Seven quantum particles joined as a network of 14 bonds: bounds from springs

Seven distinguishable particles of mass 1 move in the three-dimensional continuum at zero total momentum. They are bonded along 12, 13, 14, 15, 16, 17, 26, 27, 36, 37, 45, 47, 56, 67, and H = Σpᵢ²/2mᵢ + Σ_bonds v(r), with ħ = 1. Bound the ground-state energy E for v = √r and v = r⁶.

Bounds are rounded outwards (lower ones down, upper ones up), and the constants in their formulas in the safe direction. Percentages come from the printed numbers.

If the kinetic energy is at least Σap², with each p conjugate to its bond, then E is at least the sum of the lowest levels e(a) of ap² + v. The naive split divides each particle's 1/2m equally among its bonds. Any springs kr²/2 on the bonds give a split that wastes nothing: if their ground state has ⟨r²⟩ = (3/2)D on a bond, then a = kD²/2 and p = Σₗ⟨rₗ·r⟩pₗ/⟨r²⟩ (optimized Hall–Post). In the tables D, a and e are rounded down in turn, and sums count each bond of a row. For k = 1 the normal modes' z = ω² solve (z − 3)(z − 7)(z² − 8z + 13)(z² − 10z + 23) = 0, and are 2.27, 3, 3.59, 5.73, 6.41, 7, so Σω = ΣD ≈ 12.70.
bonds | naive a | D | a
12, 13 | 1/12 + 1/6 = 1/4 | 0.90991 | 0.41396
14, 15 | 1/12 + 1/6 = 1/4 | 0.91108 | 0.41503
16, 17 | 1/12 + 1/10 = 11/60 | 0.79286 | 0.31431
26, 27, 36, 37 | 1/6 + 1/10 = 4/15 | 0.93003 | 0.43247
45 | 1/6 + 1/6 = 1/3 | 1.01715 | 0.51729
47, 56 | 1/6 + 1/10 = 4/15 | 0.95521 | 0.45621
67 | 1/10 + 1/10 = 1/5 | 0.82871 | 0.34338

For v = √r, scaling gives e(a) ≥ 1.83339 a^(1/5). The best springs obey k ∝ 1/D^(3/4), solved by iteration (0.06 s) and rounded.
bond | naive e | e at k = 1 | tuned k | D | a | e
12 (×2) | 1.389 | 1.53690 | 0.89 | 0.96144 | 0.41134 | 1.53495
14 (×2) | 1.389 | 1.53769 | 0.88 | 0.97467 | 0.41799 | 1.53988
16 (×2) | 1.305 | 1.45454 | 1 | 0.82222 | 0.33802 | 1.47585
26 (×4) | 1.407 | 1.55040 | 0.87 | 0.98687 | 0.42365 | 1.54403
45 | 1.471 | 1.60694 | 0.8 | 1.11396 | 0.49636 | 1.59372
47 (×2) | 1.407 | 1.56706 | 0.85 | 1.02458 | 0.44614 | 1.56008
67 | 1.328 | 1.48050 | 0.96 | 0.86382 | 0.35816 | 1.49303
Summing over bonds gives E ≥ 19.407 (naive), 21.48142 (k = 1) and 21.48439 (tuned k). Parabolas α + 0.257 kr²/2 that touch v lie above it, so envelope theory gives Σα + (3/2)Σω ≤ 13.631 + 17.952 × √0.257, and E ≤ 22.732. A Gaussian with variances sD has ⟨H⟩ ≤ 4.4880/s + 17.097 s^(1/4), so E ≤ 21.581 at s = 1.04. Write it as exp(−ρ²/4s). Any function of this hyperradius ρ sees at most −0.99734∇² + 8.3882 √ρ in 18 dimensions, the operator that reproduces those terms, so E ≤ 21.561.
Thus 21.48439 ≤ E ≤ 21.561. Relative to the best upper bound, the three splits fall short by 10%, 0.37% and 0.36%, and the envelope misses by 5.4%. Tuning the springs closes 4% of the gap left at k = 1.

For v = r⁶, scaling gives e(a) ≥ 4.33859 a^(3/4). The best springs obey k ∝ D², solved by iteration (0.06 s) and rounded.
bond | naive e | e at k = 1 | tuned k | D | a | e
12 (×2) | 1.533 | 2.2390 | 0.88 | 0.97970 | 0.42231 | 2.2728
14 (×2) | 1.533 | 2.2434 | 0.86 | 0.97259 | 0.40675 | 2.2097
16 (×2) | 1.215 | 1.8212 | 0.71 | 0.88088 | 0.27546 | 1.6496
26 (×4) | 1.609 | 2.3137 | 0.9 | 0.99554 | 0.44599 | 2.3677
45 | 1.903 | 2.6463 | 1 | 1.04647 | 0.54754 | 2.7615
47 (×2) | 1.609 | 2.4083 | 0.93 | 1.01043 | 0.47475 | 2.4814
67 | 1.297 | 1.9461 | 0.76 | 0.91331 | 0.31697 | 1.8327
Summing over bonds gives E ≥ 21.416 (naive), 31.2710 (k = 1) and 31.2920 (tuned k). Parabolas α + 3.85 kr²/2 that touch v lie below it, so envelope theory gives Σα + (3/2)Σω ≥ −11.631 + 17.777 × √3.85, and E ≥ 23.249. A Gaussian with variances sD has ⟨H⟩ ≤ 4.4445/s + 1365.6 s³, so E ≤ 32.653 at s = 0.181. Functions of its hyperradius see at most −0.98767∇² + 0.17243 ρ⁶ in 18 dimensions, so E ≤ 32.258.
Thus 31.2920 ≤ E ≤ 32.258. Relative to the best upper bound, the three splits fall short by 34%, 3.1% and 3.0%, and the envelope misses by 28%. Tuning the springs closes 2% of the gap left at k = 1.